Rydberg blockade on an 18-site patch of the triangular lattice, at detuning Δ = 1

18 atoms sit on a triangular grid of spacing 1 (dots are empty):
 .   .   .   1   .
   .   2   3   .
 .   4   5   6   7
   8   9  10  11
12  13  14  15   .
   .  16  17   .
 .  18   .   .   .
A radius of 1.3 blockades 35 pairs. No such pair may be doubly excited. In units of half the Rabi frequency, H = −Σ σˣᵢ − Δk on the allowed configurations, where k counts excited atoms and Δ = 1. Bound the lowest energy E₀.

Bounds, including those on Hψ/ψ, ⟨k⟩ and the cliques' levels, are rounded outwards (lower ones down, upper ones up). Widths come from the printed bounds.

Keeping the blockade only inside the cliques {1,3}, {2,4,5}, {6,7,11}, {8,12,13}, {9,10,14}, {15,17}, {16,18} enlarges the space, which can only lower the energy. Each clique is then a superatom whose drive grows as √size, with lowest level −(1 + √(1 + 4×3))/2 > −2.303 and −(1 + √(1 + 4×2))/2 = −2, so E₀ ≥ −4×2.303 − 3×2 = −15.212.

Off-diagonal elements are ≤ 0, so E₀ ≥ min Hψ/ψ for any ψ > 0 (Barta). The N(k) configurations with k excitations leave at most F(k) atoms free to be excited. Take ψ = 0.81ᵏ. Then Hψ/ψ (last column) is lowest for an excited set that leaves the most free:
k | N | such a set | its free atoms | F | −k/0.81 − k − 0.81F ≥
0 | 1 | {} | {1…18} | 18 | −14.58
1 | 18 | {1} | {2,4…18} | 16 | −15.2
2 | 118 | {1,18} | {2,4…15,17} | 14 | −15.81
3 | 362 | {1,2,18} | {6…15,17} | 11 | −15.62
4 | 556 | {1,2,7,18} | {8,9,10,12,13,14,15,17} | 8 | −15.42
5 | 422 | {1,2,7,12,18} | {9,10,14,15,17} | 5 | −15.23
6 | 142 | {1,2,7,10,17,18} | {8,12,13} | 3 | −15.84
7 | 14 | {1,2,6,9,12,15,16} | {} | 0 | −15.65
So this ψ gives E₀ ≥ −15.84. From above, ψ = 0.95ᵏ weights the rows by N×0.9025ᵏ ≈ 1, 16.2, 96.1, 266, 369, 253, 76.7, 6.83. The unrounded weights give ⟨k⟩ ≥ 3.922, so E₀ ≤ −(1 + 2/0.95)⟨k⟩ ≤ −12.17.

Now let ψ be any function of k. Barta gives E₀ ≥ −15.5 if every ratio r(k) = ψ(k+1)/ψ(k) has F(k)r(k) ≤ 15.5 − k − k/r(k−1). Rounding each down:
  r(0) = 15.5/18 → 0.861
  r(1) = (15.5 − 1 − 1/0.861)/16 → 0.833
  r(2) = (15.5 − 2 − 2/0.833)/14 → 0.792
  r(3) = (15.5 − 3 − 3/0.792)/11 → 0.792
  r(4) = (15.5 − 4 − 4/0.792)/8 → 0.806
  r(5) = (15.5 − 5 − 5/0.806)/5 → 0.859
  r(6) = (15.5 − 6 − 6/0.859)/3 → 0.838
and finally 15.5 − 7 − 7/0.838 ≈ 0.15 ≥ 0. This is a tridiagonal eigenproblem with squared off-diagonals (k+1)F(k) = 18, 32, 42, 44, 40, 30, 21. Rayleigh's upper bound replaces F(k) by its mean (k+1)N(k+1)/N(k), giving 18, 2²×118/18 ≈ 26.2, 3²×362/118 ≈ 27.6, 4²×556/362 ≈ 24.6, 5²×422/556 ≈ 19.0, 6²×142/422 ≈ 12.1, 7²×14/142 ≈ 4.83.

Or each excited atom brings its own factor:
atoms | neighbours | factor | true occupation ≈
1, 18 | 1: {3} | 1.09 | 0.64
7, 12 | 7: {6,11} | 0.88 | 0.46
2, 17 | 2: {3,4,5} | 0.94 | 0.44
3, 16 | 3: {1,2,5,6} | 0.83 | 0.05
4, 15 | 4: {2,5,8,9} | 0.83 | 0.14
8, 11 | 8: {4,9,12,13} | 0.61 | 0.07
6, 13 | 6: {3,5,7,10,11} | 0.83 | 0.11
5, 14 | 5: {2,3,4,6,9,10} | 0.53 | 0.03
9, 10 | 9: {4,5,8,10,13,14} | 0.88 | 0.23
Of the 1633 configurations, none is worse than the first of these three:
  {1,5,8,11,14,18} excited, none free: −6 − 2/1.09 − 2/0.53 − 2/0.61 ≥ −14.888
  {1,2,7,8,10,17,18} excited, none free: −7 − 2/1.09 − 2/0.94 − 2/0.88 − 1/0.61 ≥ −14.875
  {1,2,6,9,12,15,16} excited, none free: −7 − 1/1.09 − 1/0.94 − 3/0.83 − 2/0.88 ≥ −14.869
So E₀ ≥ −14.888, against −15.84 with one factor.

Barta's and Rayleigh's bounds, each optimized separately, with parameters counted after symmetry and widths relative to the 5.9445 that driving provably gains below −7:
  ψ(k), from the two tridiagonal eigenvalues (7 parameters): [−15.4908, −12.2351], 55%
  a factor per excited atom (9 parameters): [−14.8607, −12.8515], 34%
  × a function of k (15 parameters): [−14.1652, −12.8610], 22%
  × a factor per free atom (22 parameters, 0.2 s): [−13.3616, −12.9313], 7.2%
  × pair factors at distance 2 in the blockade graph (44 parameters, 0.3 s): [−13.1780, −12.9371], 4.1%
  eigenvector (all 1633 configurations): [−12.9446, −12.9445]

Elsewhere ψ(k) gives [−4.04, −3.64] at Δ = −4, [−11.53, −9.01] at Δ = 0, [−20.44, −16.90] at Δ = 2 and [−141.04, −140.24] at Δ = 20. For large Δ the ends approach −7Δ − 21/Δ and −7Δ − 4.83/Δ.